Lower bounds from smaller clusters, for charges (−1, −1, −1, +2, +2) of masses (5, 5, 5, 1, 1)

Five point charges move in continuous three-dimensional space, with H = Σ pᵢ²/2mᵢ + Σᵢ<ⱼ qᵢqⱼ/rᵢⱼ and ħ = 1. Particles 1 to 5 have charges −1, −1, −1, +2, +2 and masses 5, 5, 5, 1, 1. E is the bottom of the spectrum, at zero total momentum. No exclusion principle is imposed, as if identical particles were bosons or all had different internal states. Labels such as 14 name groups of particles. Bound E by splitting H.

Bounds are rounded outwards (lower ones down, upper ones up). Gaps, and percentages of them, come from the printed numbers.

If H is split into pieces, E is at least the sum of their ground energies. An attraction −g/r with kinetic energy νk²/2, where the momentum k is conjugate to the separation, has the ground energy −g²/(2ν). An isolated pair has ν = 1/mᵢ + 1/mⱼ:
attracting pairs | g | ν | energy alone
14, 15, 24, 25, 34, 35 | 2 | 1.2 | −5/3

Drop the repulsions (12, 13, 23, 45) and divide each particle's kinetic energy equally among its attractions. Rounded down, the pairs get ν₁₄ = ν₁₅ = ν₂₄ = ν₂₅ = ν₃₄ = ν₃₅ = 13/30, so E ≥ −½[6 × 4/(13/30)] ≥ −27.693. Tuning the shares was found to gain under 1%.

At zero total momentum p₁ can be eliminated, and any combination Σcₙpₙ with cⱼ − cᵢ = 1 (and c₁ = 0) is conjugate to the separation of i and j. A semidefinite program picks
k₁₄ = 0.392p₂ + 0.392p₃ + p₄ + 0.284p₅, ν₁₄ = 0.65
k₁₅ = 0.392p₂ + 0.392p₃ + 0.284p₄ + p₅, ν₁₅ = 0.65
k₂₄ = −0.392p₂ + 0.608p₄ − 0.108p₅, ν₂₄ = 0.65
k₂₅ = −0.392p₂ − 0.108p₄ + 0.608p₅, ν₂₅ = 0.65
k₃₄ = −0.392p₃ + 0.608p₄ − 0.108p₅, ν₃₄ = 0.65
k₃₅ = −0.392p₃ − 0.108p₄ + 0.608p₅, ν₃₅ = 0.65
To three decimals, Σνk² is 0.4p₂² + 0.4p₃² + 1.198p₄² + 1.198p₅² + 0.4p₂·p₃ + 0.4p₂·p₄ + 0.4p₂·p₅ + 0.4p₃·p₄ + 0.4p₃·p₅ + 0.397p₄·p₅, and twice the kinetic energy is 0.4p₂² + 0.4p₃² + 1.2p₄² + 1.2p₅² + 0.4p₂·p₃ + 0.4p₂·p₄ + 0.4p₂·p₅ + 0.4p₃·p₄ + 0.4p₃·p₅ + 0.4p₄·p₅. Unrounded, the latter minus the former is positive semidefinite. So E ≥ −½[6 × 4/0.65] ≥ −18.462.

A triple can also keep part of a repulsion. Each takes a positive part of the kinetic form, which fixes its three ν (rounded here, with their shares of the isolated values; the rest of each is spent in triples that lack that pair). Its energy is at least inf (hφ)/φ for its Hamiltonian h and any φ > 0 (Barta). Here log φ is a polynomial of 255 terms in compactified distances, and Bernstein expansions verify the infimum. With optimized shares:
145 (and likewise 245, 345): potential −1.18/r₁₄ − 1.18/r₁₅ + (4/3)/r₄₅, with ν₁₄ = 0.4616 (38%), ν₁₅ = 0.4616 (38%), ν₄₅ = 0.1238 (6.2%). Its pair 14 alone would have −1.508, and the triple is above −1.5240.
124 (and likewise 125, 134, 135, 234, 235): potential −0.41/r₁₄ − 0.41/r₂₄ + 0.5/r₁₂, with ν₁₄ = 0.2031 (17%), ν₂₄ = 0.2031 (17%), ν₁₂ = 0.0005 (0.13%). Its pair 14 alone would have −0.4138, and the triple is above −0.4165.
So E ≥ −3 × 1.5240 − 6 × 0.4165 ≥ −7.071.

From above, 300 correlated Gaussians give E ≤ −4.876, in ball arithmetic. Relative to that energy:
pieces | E ≥ | gap | seconds
pairs, equal shares | −27.693 | 468% | –
pairs, mixed momenta | −18.462 | 279% | 0.02
triples | −7.071 | 45% | 40
Thus −7.071 ≤ E ≤ −4.876, from the row for triples. Triples close 84% of the gap that pairs leave.

The rest is uncertified. The triples' own trial energies add up to −7.008, so up to about 2.9% of their gap comes from bounding them, and the rest from the splitting. With the repulsions dropped, the best triples would give about −17.7. In the Gaussian state the repulsion is 3.36 (12, 13, 23) and 3.45 (45), or 50% of the pairs' gap of 13.586. Each triple's mean in that state exceeds its bound. The last column is the loss, relative to |E|, of the best splitting without that triple and its copies.
triple | mean | excess, over all copies | loss without it
145 (×3) | −1.1767 | 1.0419 | 77%
124 (×6) | −0.2244 | 1.1526 | 85%

The relaxations' optimal ⟨1/r⟩, beside the Gaussian state's:
pairs | coupling | pairs' optimum | triples' optimum | Gaussians
12, 13, 23 | +1 | dropped | 0.60 | 1.12
14, 15, 24, 25, 34, 35 | −2 | 3.08 | 1.4 | 1.38
45 | +4 | dropped | 0.17 | 0.862